One electron on the bare nuclei of C₆H₈ (SMILES C#CCCC=C)

The 14 nuclei of C₆H₈ are fixed by this idealized Z-matrix, in bohr and degrees:
C1
C2 C1 2.25
C3 C2 2.8 C1 180
C4 C3 2.9 C2 111
C5 C4 2.85 C3 112 C2 180
C6 C5 2.55 C4 124 C3 −120
H7 C1 2 C2 180
H8 C3 2.05 C2 109 C4 120
H9 C3 2.05 C2 109 C4 −120
H10 C4 2.05 C3 110 C2 −60
H11 C4 2.05 C3 110 C2 60
H12 C5 2.05 C4 117 C3 65
H13 C6 2.05 C5 122 C4 0
H14 C6 2.05 C5 121 C4 180
One nonrelativistic electron in ℝ³ has H = −½Δ − Σ Zᵢ/rᵢ in atomic units. We enclose the deepest levels of this ion, C₆H₈⁴³⁺.

Bounds are rounded outwards (lower ones down, upper ones up). Percentages come from the printed numbers.

Near a nucleus Z, the other 13 attract by Φ + U₁ + U₂ + …, where the multipole Uₗ has the angular mean square (Mₗrˡ)²/(2l+1), so M₁ is the field. Its 1s level should be near e = −Z²/2 − Φ. Distances are shown rounded, but all sums use them unrounded.
C1: Φ = 6/2.25 + 6/5.05 + 6/6.66 + 6/9.35 + 6/11.2 + 1/2 + 2×1/6.04 + 2×1/6.79 + 1/10.2 + 1/11.2 + 1/13.1 ≈ 7.322, so e ≈ −25.322. The fields, 1.2 from C2, 0.25 from H7, 0.24 from C3, 0.14 from C4 and 9 more, combine to M₁ = 1.52; M₂ = 0.736 and M₃ = 0.185.
C2: Φ = 6/2.25 + 6/2.8 + 6/4.70 + 6/7.23 + 6/9.15 + 1/4.25 + 2×1/3.97 + 2×1/5.17 + 1/8.06 + 1/9.33 + 1/11.0 ≈ 9.020, so e ≈ −27.020. The fields, 1.2 from C1, 0.77 from C3, 0.27 from C4, 0.11 from C5 and 9 more, combine to M₁ = 0.286; M₂ = 0.887 and M₃ = 0.135.
C3: Φ = 6/5.05 + 6/2.8 + 6/2.9 + 6/4.77 + 6/6.79 + 1/7.05 + 2×1/2.05 + 2×1/4.08 + 1/5.49 + 1/7.37 + 1/8.46 ≈ 9.585, so e ≈ −27.585. The fields, 0.77 from C2, 0.71 from C4, 0.26 from C5, 0.24 from H8 and 9 more, combine to M₁ = 0.839; M₂ = 0.280 and M₃ = 0.232.
C4: Φ = 6/6.66 + 6/4.70 + 6/2.9 + 6/2.85 + 6/4.77 + 1/8.53 + 2×1/4.06 + 2×1/2.05 + 1/4.20 + 1/5.27 + 1/6.63 ≈ 9.774, so e ≈ −27.774. The fields, 0.74 from C5, 0.71 from C3, 0.27 from C2, 0.26 from C6 and 9 more, combine to M₁ = 0.745; M₂ = 0.287 and M₃ = 0.225.
C5: Φ = 6/9.35 + 6/7.23 + 6/4.77 + 6/2.85 + 6/2.55 + 1/11.3 + 2×1/5.20 + 2×1/3.99 + 1/2.05 + 1/4.03 + 1/4.01 ≈ 9.147, so e ≈ −27.147. The fields, 0.92 from C6, 0.74 from C4, 0.26 from C3, 0.24 from H12 and 9 more, combine to M₁ = 0.826; M₂ = 0.497 and M₃ = 0.240.
C6: Φ = 6/11.2 + 6/9.15 + 6/6.79 + 6/4.77 + 6/2.55 + 1/13.1 + 1/6.68 + 1/7.54 + 1/6.03 + 1/4.91 + 1/3.97 + 2×1/2.05 ≈ 7.643, so e ≈ −25.643. The fields, 0.92 from C5, 0.26 from C4, 0.24 from H13, 0.24 from H14 and 9 more, combine to M₁ = 1.28; M₂ = 0.448 and M₃ = 0.211.

Cutting space into disjoint balls and their exterior, with Neumann conditions, lowers every level. For a nucleus alone in a ball of radius d, the slopes of hydrogen's regular s and p solutions at Zd give floors, in units of Z²: C (d = 0.9) has its first two levels above −0.504×36 and −0.183×36; H (d = 0.6) has no level under −2.557. In C4's ball the others attract by at most Σ Z/(distance − 0.9) ≈ 6/5.76 + 6/3.80 + 6/2 + 6/1.95 + 6/3.87 + 1/7.63 + 2×1/3.16 + 2×1/1.15 + 1/3.30 + 1/4.37 + 1/5.73, which rounds up to 13.5. The exterior's potential is harmonic, so it is lowest on some ball's surface. For each ball, here are that attraction, the floors under its first two levels, and the floor under the potential on its surface.
ball | others | first | second | surface
C1 | 10.2 | −28.4 | −16.8 | −16.9
C2, C5 | 12.7 | −30.9 | −19.3 | −19.4
C3 | 13.3 | −31.5 | −19.9 | −20.0
C4 | 13.5 | −31.7 | −20.1 | −20.2
C6 | 10.5 | −28.7 | −17.1 | −17.2
H11 (the worst H) | 12.9 | −15.5 | – | −14.6
So at most 6 levels lie under ρ = −20.2, set by C4's surface, and the ground energy is at least −31.7, against −968 for the united atom.

With that count, Temple's lower bound lies about σ²/(−20.2 − e) under the energy of a trial function with variance σ². A plain 1s has σ² ≈ M₁²/Z² + 9M₂²/2Z⁴ + 45M₃²/Z⁶. The factor 1 + Σ Uₗ(1/(lZ²) + r/((l+1)Z)), over l ≤ L, cancels those multipoles and gains about 9M₁²/4Z⁴ + 15M₂²/2Z⁶ + 525M₃²/8Z⁸.
C1: σ² ≈ 1.52²/36 + 0.736²/288 + 0.185²/1037 ≈ 0.066, and with every remainder bounded it is at most 0.067, costing 0.067/5.12 = 0.013. Polarizing gains 0.0040 + 8.7×10⁻⁵ + 1.3×10⁻⁶, and leaves σ² ≤ 0.0029, 0.00030, 0.00022 for L = 1, 2, 3.
C2: σ² ≈ 0.286²/36 + 0.887²/288 + 0.135²/1037 ≈ 0.0050, and with every remainder bounded it is at most 0.0052, costing 0.0052/6.82 = 0.00076. Polarizing gains 0.00014 + 0.00013 + 7.1×10⁻⁷, and leaves σ² ≤ 0.0029, 4.6×10⁻⁵, 2.6×10⁻⁵ for L = 1, 2, 3.
C3: σ² ≈ 0.839²/36 + 0.280²/288 + 0.232²/1037 ≈ 0.020, and with every remainder bounded it is at most 0.021, costing 0.021/7.39 = 0.0028. Polarizing gains 0.0012 + 1.3×10⁻⁵ + 2.1×10⁻⁶, and leaves σ² ≤ 0.00037, 8.9×10⁻⁵, 2.3×10⁻⁵ for L = 1, 2, 3.
C4: σ² ≈ 0.745²/36 + 0.287²/288 + 0.225²/1037 ≈ 0.016, and with every remainder bounded it is at most 0.016, costing 0.016/7.57 = 0.0021. Polarizing gains 0.00096 + 1.3×10⁻⁵ + 2.0×10⁻⁶, and leaves σ² ≤ 0.00038, 7.9×10⁻⁵, 1.6×10⁻⁵ for L = 1, 2, 3.
C5: σ² ≈ 0.826²/36 + 0.497²/288 + 0.240²/1037 ≈ 0.020, and with every remainder bounded it is at most 0.021, costing 0.021/6.95 = 0.0030. Polarizing gains 0.0012 + 4.0×10⁻⁵ + 2.3×10⁻⁶, and leaves σ² ≤ 0.00098, 9.3×10⁻⁵, 2.1×10⁻⁵ for L = 1, 2, 3.
C6: σ² ≈ 1.28²/36 + 0.448²/288 + 0.211²/1037 ≈ 0.046, and with every remainder bounded it is at most 0.047, costing 0.047/5.44 = 0.0086. Polarizing gains 0.0028 + 3.2×10⁻⁵ + 1.7×10⁻⁶, and leaves σ² ≤ 0.0012, 0.00016, 9.5×10⁻⁵ for L = 1, 2, 3.

Lehmann's method treats the 6 functions together: if (H−λ)(H−ρ) is negative on the span of m of them, m levels lie between λ and ρ. Terms between sites are bounded by Cauchy–Schwarz. This and Ritz's upper bounds take 0.9 s of interval arithmetic. The table has each level's enclosure without polarization, its widths before rounding as L grows, and the best enclosure.
level | near | L=0 | widths at L=1, 2, 3 | best | width/Φ
1 | C4 | [−27.7762, −27.7739] | 5×10⁻⁵, 1×10⁻⁵, 3×10⁻⁶ | [−27.774976, −27.774972] | 4×10⁻⁵%
2 | C3 | [−27.5880, −27.5852] | 5×10⁻⁵, 1×10⁻⁵, 4×10⁻⁶ | [−27.586445, −27.586440] | 5×10⁻⁵%
3 | C5 | [−27.1500, −27.1470] | 0.0001, 1×10⁻⁵, 4×10⁻⁶ | [−27.148278, −27.148273] | 5×10⁻⁵%
4 | C2 | [−27.02089, −27.02012] | 0.0004, 9×10⁻⁶, 6×10⁻⁶ | [−27.020402, −27.020394] | 9×10⁻⁵%
5 | C6 | [−25.6515, −25.6428] | 0.0002, 3×10⁻⁵, 2×10⁻⁵ | [−25.64579, −25.64576] | 0.0004%
6 | C1 | [−25.336, −25.322] | 0.0006, 6×10⁻⁵, 5×10⁻⁵ | [−25.32667, −25.32661] | 0.0008%

The C levels spread over at least 2.44, from C4 up to C1. To more digits C1's e is in [−25.3224849, −25.3224848], so level 6 lies between 0.00412 and 0.00419 below it. The balls' −31.7 was 14% too low.